28 spin-polarized electrons in a two-dimensional parabolic dot

N = 28 spin-polarized electrons have H = Σ½(pᵢ² + rᵢ²) + ΣV(rᵢⱼ) on ℝ², in oscillator units, with V = 4/r for each of 378 pair distances r. The ratio of the oscillator length to the effective Bohr radius is thus 4. E is the ground-state energy.

Bounds are rounded outwards (lower ones down, upper ones up), and the constants in the tangent and Onsager bounds in the safe direction. Gaps come from the printed numbers.

Filling shells gives 1 × 1 + 2 × 2 + 3 × 3 + 4 × 4 + 5 × 5 + 6 × 6 + 7 × 7 = 140 for V = 0, of which 139 is internal. Keeping fractions x of the internal kinetic energy and y of the trap leaves 139√(xy).

Tangent: convexity in r² gives 1/r ≥ 3/(2 × 5.1) − r²/(2 × 5.1³). Over 378 pairs that uses 28 × 4/5.1³ ≤ 0.84432082 of the trap, so E ≥ 1 + 139√0.15567918 + 2268/5.1, at least 500.55.

Pairs: give them 0.15 of the kinetic energy and 0.87 of the trap, as 0.3p²/28 + 0.87r²/56 + 4/r each. Its levels are certified to be at least 1.2110 in odd states. So E ≥ 1 + 139√(0.85 × 0.13) + 378 × 1.2110 ≥ 504.96. Giving them everything, as Hall and Post do, yields 495.99.

Onsager: centre a countercharge 28 on the centre of mass, ρ = 0, with surface density ∝ √(6.7² − ρ²). In the plane its potential is at least 21π(1 − ρ²/89.78)/6.7, and its self-energy is 235.2π/6.7. Spreading each electron on a sphere of radius 6.7/√84 costs at most √84/6.7. As field energy is positive, ΣV + 0.877415 × ½Σρᵢ² ≥ 4 × (165.4259 − 38.3022) up to rounding, so E ≥ 1 + 139√0.122585 + 508.4948, at least 558.16.

From above, take the closed-shell determinant at internal frequency Ω. By relative quanta q, with 1/r in units of √(πΩ/2):
q | pairs | ⟨1/r⟩ | product
1 | 24311/256 | 1/2 | 47.482
3 | 27139/256 | 3/8 | 39.754
5 | 10983/128 | 5/16 | 26.814
7 | 7119/128 | 35/128 | 15.208
9 | 7035/256 | 63/256 | 6.763
11 | 2079/256 | 231/1024 | 1.832
The sum is 137.853, so the energy is 1 + 69.5(Ω + 1/Ω) + 691.092√Ω, and Ω = 0.32 gives E ≤ 631.37.

Relative to the shift 631.37 − 140, the gaps are 27% for the tangent, 26% for pairs and 15% for Onsager, so 558.16 ≤ E ≤ 631.37.

For other N:
N | free | tangent point | tangent bound | radius | Onsager | Ω | upper
14 | 50 | 4.1 | 155.38 | 5.45 | 158.84 | 0.37 | 189.78
27 | 133 | 5.05 | 471.06 | 6.65 | 523.18 | 0.32 | 593.40
29 | 148 | 5.15 | 531.08 | 6.8 | 594.41 | 0.32 | 671.10
56 | 396 | 6.35 | 1595.86 | 8.35 | 1897.82 | 0.28 | 2068.62